Bose–Hubbard model on the edge-centred honeycomb lattice at filling 3/4

Each site of the infinite edge-centred honeycomb lattice (A sites at the corners of hexagons and B sites on their edges) holds any number of bosons, n = b†b. An A site (2/5 of all) has 3 neighbours, and a B site has 2 neighbours.
H = −Σ_⟨ij⟩ K_ij + Σ u_i, with K_ij = b_i†b_j + h.c. and u = 8n(n − 1).
Bound e, the lowest energy per site at mean density ⟨n⟩ = 3/4.

Bounds and percentage ranges are rounded outwards (lower ends down, upper ends up), and the tail's coefficients down. Gaps and other percentages come from the printed numbers.

Anderson's bound writes H as a sum of overlapping cluster Hamiltonians h, each at least its lowest level. A chemical potential handles the density: replacing u by v = u − 1.05n shifts e by −0.7875. Each h conserves N = Σ n, so small N can be diagonalized (levels at or near the minimum are rounded down, to certified floors). For the tail of large N, h is bounded by a sum of one-site floors, since ±K_ij ≤ n_i + n_j.
A bond, from A to B, has h = −K₁₂ + (1/3)v₁ + ½v₂. On |0, 2⟩, |1, 1⟩, |2, 0⟩ it is [6.95, −√2, 0; −√2, −7/8, −√2; 0, −√2, 139/30]. For N = 0…2 the lowest levels are 0, −1.441, −1.4425. For whole n the floor is (8/3)n² − (241/60)n ≥ 5n − 221/30 on A and 4n² − 5.525n ≥ 5n − 6.525 on B, so h ≥ 5N − 13.892, which is at least 1.108 from N = 3 on. So e ≥ 0.7875 + 1.2 × (−1.4425) ≥ −0.944.

For the star of bonds around an A site, let h be u − 1.77n at the centre, plus the mean of 1.5u − 2.655n − 3K over its 3 neighbours. For N = 0…4 the lowest levels are 0, −3.115, −4.603, −5.482, −5.4841. For whole n the floor is 8n² − 12.77n ≥ 5n − 9.77 on the centre and 4n² − 5.885n ≥ 5n − 6.885 on each of 3 tips, so h ≥ 5N − 30.425, which is at least −5.425 from N = 5 on. The stars add up to H with u replaced by u − 1.77n, so e ≥ 1.3275 + 0.4 × (−5.4841) ≥ −0.867.

Trial states bound e from above. The best Gutzwiller product of one-site states that was found has probabilities P(0), P(1), … ≈ 0.283, 0.702, 0.015, <0.001, … with |⟨b⟩| = 0.59 on A, and 0.246, 0.745, 0.009, <0.001, … with |⟨b⟩| = 0.54 on B. From its unrounded amplitudes, on-site energy 0.177 and hopping −0.768 give e ≤ −0.591. Products of clusters of 2 and 1 sites, holding 1/3 of the bonds, give −0.631. Those of 4 and 2 sites, holding 7/12 of the bonds, give −0.665.

In the table, a cluster's bonds first have equal weights within a class, each with its share of its ends. Then each u, n and bond gets its own weight. The chemical potential is optimized for every entry. Sectors up to the listed N (lower for a row's smaller clusters) are certified one by one, on symmetric states, which hold the lowest level by Perron–Frobenius. A double star is a bond and every bond that touches it. A ball of radius 2 has the sites within two steps of one, and their bonds. Gaps from the reweighted bounds to −0.665 are relative to T = 0.857, the size of the hopping energy in the cluster product.
clusters | sites | N ≤ | states in the largest sector | e ≥ (equal) | e ≥ (reweighted) | gap | seconds
bonds | 2 | 24 | 25 | −0.943 | −0.943 | 32% | 0.09
stars | 4, 3 | 7 | 31 | −0.876 | −0.866 | 23% | 0.2
double stars | 5 | 8 | 295 | −0.826 | −0.815 | 18% | 0.4
balls of radius 2 | 7, 7 | 11 | 2290 | −0.806 | −0.786 | 14% | 1

Once averaged over the lattice's symmetries, a state has the same ⟨n⟩, ⟨u⟩ and ⟨K⟩ throughout each class, and reweighting exploits that. The optimum of the equally weighted balls of radius 2 has these uncertified averages (leaving out a cluster whose bonds' best weights are nearly 0, where any missing share lies):
part | averages | its best share of the class's u or K
α: 1 A site of degree 3 | ⟨n⟩ = 0.74, ⟨u⟩ = 0.29 | 0.74
β: 3 B sites of degree 2 | ⟨n⟩ = 0.79, ⟨u⟩ = 0.19 | 0.99
γ: 3 A sites of degree 1 | ⟨n⟩ = 0.81, ⟨u⟩ = 0.40 | 0.25
3 bonds α–β | ⟨K⟩ = 0.78 | 0.72
3 bonds β–γ | ⟨K⟩ = 0.91 | 0.27
After reweighting, ⟨u⟩ = 0.29 on A sites, ⟨u⟩ = 0.16 on B sites and ⟨K⟩ = 0.83 on bonds. Leaving the weights of n, of u or of the bonds unoptimized gives −0.793, −0.795 or −0.803. With all weights free, also making equivalent sites agree on every P(n) up to n = 4 adds nothing visible. Thus −0.786 ≤ e ≤ −0.665, and the Gutzwiller bound is too high by 8.6% to 23% of T.

With the hopping scaled by s, using reweighted balls of radius 2:
s | e ≥ | Gutzwiller e ≤ | its largest |⟨b⟩|
1/4 | −0.154 | −0.120 | 0.48
1/2 | −0.337 | −0.256 | 0.51
3/4 | −0.549 | −0.412 | 0.55
5/4 | −1.047 | −0.797 | 0.63
3/2 | −1.331 | −1.031 | 0.67
2 | −1.957 | −1.583 | 0.74
As e is concave in s, the true hopping energy at s = 1 is at least (−1.957 + 0.665)/1 = −1.292 and at most (−0.665 + 0.154)/0.75 < −0.681.